A spin-7 Bose gas with collision energies 1, 3, 0, 1, 9, 6, 5, 9: bounds for all particle numbers

N bosons of spin f = 7 share one spatial mode, so each has 15 states. With n_F the number of pairs of total spin F = 0, 2, 4, 6, 8, 10, 12, 14,
H = n₀ + 3 n₂ + n₆ + 9 n₈ + 6 n₁₀ + 5 n₁₂ + 9 n₁₄.
Bound the ground-state energy E_N for every N, and the energy per pair e = lim 2E_N/N².

Bounds are rounded outwards (lower ones down, upper ones up), and the certificate's constant and x_F terms down. Gaps and percentages come from the printed numbers, and pair fractions are rounded to sum to 1.

The energy per pair is linear in the fractions x_F of pairs with each F, and any condensate bounds it from above. In one Zeeman state the x_F are squared Clebsch–Gordan coefficients, and the energies are about 9 for |7⟩, 7.074 for |6⟩, 6.962 for |5⟩, 7.667 for |4⟩, 6.142 for |3⟩, 5.482 for |2⟩, 5.590 for |1⟩ and 5.451 for |0⟩. The lowest has x = (1/15, 56/663, 20412/230945, 1000/10659, 1750/17043, 285768/2414425, 3388/22287, 163592/557175). Among all superpositions of two Zeeman states, the following have the two lowest interior minima. The state √p |7⟩ + √(1 − p) |−6⟩ has at most 9 p² + (191/27) (1 − p)² + 3.0906 p(1 − p), which is at most 4.720 at p = 0.426. The state √p |3⟩ + √(1 − p) |−2⟩ has at most 6.1420 p² + 5.4822 (1 − p)² + 7.8468 p(1 − p), which is at most 4.839 at p = 0.413. Varying all 15 amplitudes gives e ≤ 4.577, with x ≈ (<10⁻³, 0.021, 0.108, 0.197, 0.004, 0.268, 0.235, 0.167).

For k = 1, …, 14, the rank-k multipole's square, N + 2 Σ R_k(F) n_F with the 6j symbol R_k(F) = 15{7 7 F; 7 7 k}, isn't negative. So G_k = Σ R_k(F) x_F ≥ −1/(N − 1), which tends to 0. Minimizing over the x_F under such conditions bounds e from below. Start from e ≥ 0 at x₄ = 1, and each time impose the violated one that gains most. Only the closest runners-up are named, and bounds come from the unrounded minima.
1. G₁ = (−56 x₀ − 53 x₂ − 46 x₄ − 35 x₆ − 20 x₈ − x₁₀ + 22 x₁₂ + 49 x₁₄)/56 is −23/28 there. Imposing G₁ ≥ 0 gives e ≥ 3.382, at x₄ = 11/34 and x₁₂ = 23/34. In its place, G₁₁ (which was −0.23) would give 1.005, G₉ (which was −0.28) would give 0.573 and G₆ (which was −0.43) would give 0.301.
2. G₃ = (−18564 x₀ − 12867 x₂ − 2549 x₄ + 6405 x₆ + 7890 x₈ + 81 x₁₀ − 8567 x₁₂ + 8281 x₁₄)/18564 is −0.357 there. Imposing G₃ ≥ 0 gives e ≥ 3.701, at x₆ ≈ 0.441, x₁₂ ≈ 0.442 and x₁₄ ≈ 0.117. In its place, G₄ (which was −0.18) would give 3.650, G₁₁ (which was −0.070) would give 3.533 and G₂ (which was −0.016) would give 3.408.
3. G₄ ≈ x₀ + 0.5079 x₂ − 0.1959 x₄ − 0.4307 x₆ + 0.0043 x₈ + 0.3929 x₁₀ − 0.1796 x₁₂ + 0.2583 x₁₄ is −0.239 there. Imposing G₄ ≥ 0 gives e ≥ 4.156, at x₀ ≈ 0.023, x₄ ≈ 0.442, x₁₂ ≈ 0.171 and x₁₄ ≈ 0.364. In its place, G₁₁ (which was −0.016) would give 3.875.
4. G₁₁ ≈ −x₀ + 0.4559 x₂ − 0.2299 x₄ − 0.0426 x₆ + 0.3713 x₈ + 0.1123 x₁₀ + 0.0069 x₁₂ + 5×10⁻⁵ x₁₄ is −0.123 there. Imposing G₁₁ ≥ 0 gives e ≥ 4.470, at x₂ ≈ 0.1127, x₄ ≈ 0.2011, x₆ ≈ 0.1536, x₁₂ ≈ 0.2037 and x₁₄ ≈ 0.3289. In its place, G₉ (which was −0.13) would give 4.260.
5. G₁₀ ≈ x₀ − 0.5065 x₂ + 0.3929 x₄ − 0.3331 x₆ + 0.2083 x₈ + 0.2637 x₁₀ + 0.0296 x₁₂ + 0.0003 x₁₄ is −0.0231 there. Imposing G₁₀ ≥ 0 gives e ≥ 4.477, at x₂ ≈ 0.083, x₄ ≈ 0.179, x₆ ≈ 0.165, x₁₀ ≈ 0.077, x₁₂ ≈ 0.216 and x₁₄ ≈ 0.280. In its place, G₁₂ (which was −0.0045) would give 4.471.
All 14 now hold. As Σ x_F = 1,
x₀ + 3 x₂ + x₆ + 9 x₈ + 6 x₁₀ + 5 x₁₂ + 9 x₁₄ ≥ 4.4771 + 3.79 G₁ + 1.06 G₃ + 2.84 G₄ + 3.43 G₁₁ + 0.321 G₁₀ + 1.6419 x₀ + 4.0734 x₈,
so for every N, 4.4771 N(N − 1) − 11.441 N ≤ 2E_N ≤ 4.577 N(N − 1). This certificate is rounded.

Unrounded, the best condensate has, for k ≤ 8, G₁ ≈ 0, G₂ ≈ 5.6×10⁻⁵, G₃ ≈ 0.0071, G₄ ≈ 0.010, G₅ ≈ 0.16, G₆ ≈ 0.0077, G₇ ≈ 0.00025, G₈ ≈ 0.13. With its energy rounded up to 4.577, the excess of 0.0999 over 4.4771 comes from the certificate's terms (multiplier times value in the unrounded state), led by 3.43·0.00943 for G₁₁ (32%), 2.84·0.0105 for G₄ (30%), 4.0734·0.00377 for x₈ (15%), 0.321·0.0445 for G₁₀ (14%) and 1.06·0.00706 for G₃ (7%). The other 2% is rounding.

Any q of the bosons have at least the q-particle ground energy, so that energy per pair also bounds e. It can be taken for the plain H, or after subtracting the best multiples of the G_k.
q | levels | e ≥, plain | e ≥, with G_k | gap | time
2 | 8 | 0.000 | 4.477 | 8.3% | 1 ms
3 | 32 | 1.984 | 4.477 | 8.3% | 0.2 s
4 | 126 | 2.694 | 4.477 | 8.3% | 0.5 s
Gaps are shares of 347/60 − 4.577, the gain over the mean pair energy. So 4.477 ≤ e ≤ 4.577. With the energy capped at that upper bound, the linear program proves that the optimal condensate has x₀ ≤ 0.019 and a spin per boson, √(56 G₁), of at most 1.22.

At finite N, the bounds on E_N are:
N | ≥ (same certificate) | ≥ (linear program at this N) | ≤ (diagonalization) | ≤ (condensate)
4 | 3.9 | 12.0 | 16.2 | 27.5
5 | 16.1 | 23.6 | 31.8 | 45.8
6 | 32.8 | 39.8 | 52.9 | 68.7
8 | 79.5 | 86.2 | 106.7 | 128.2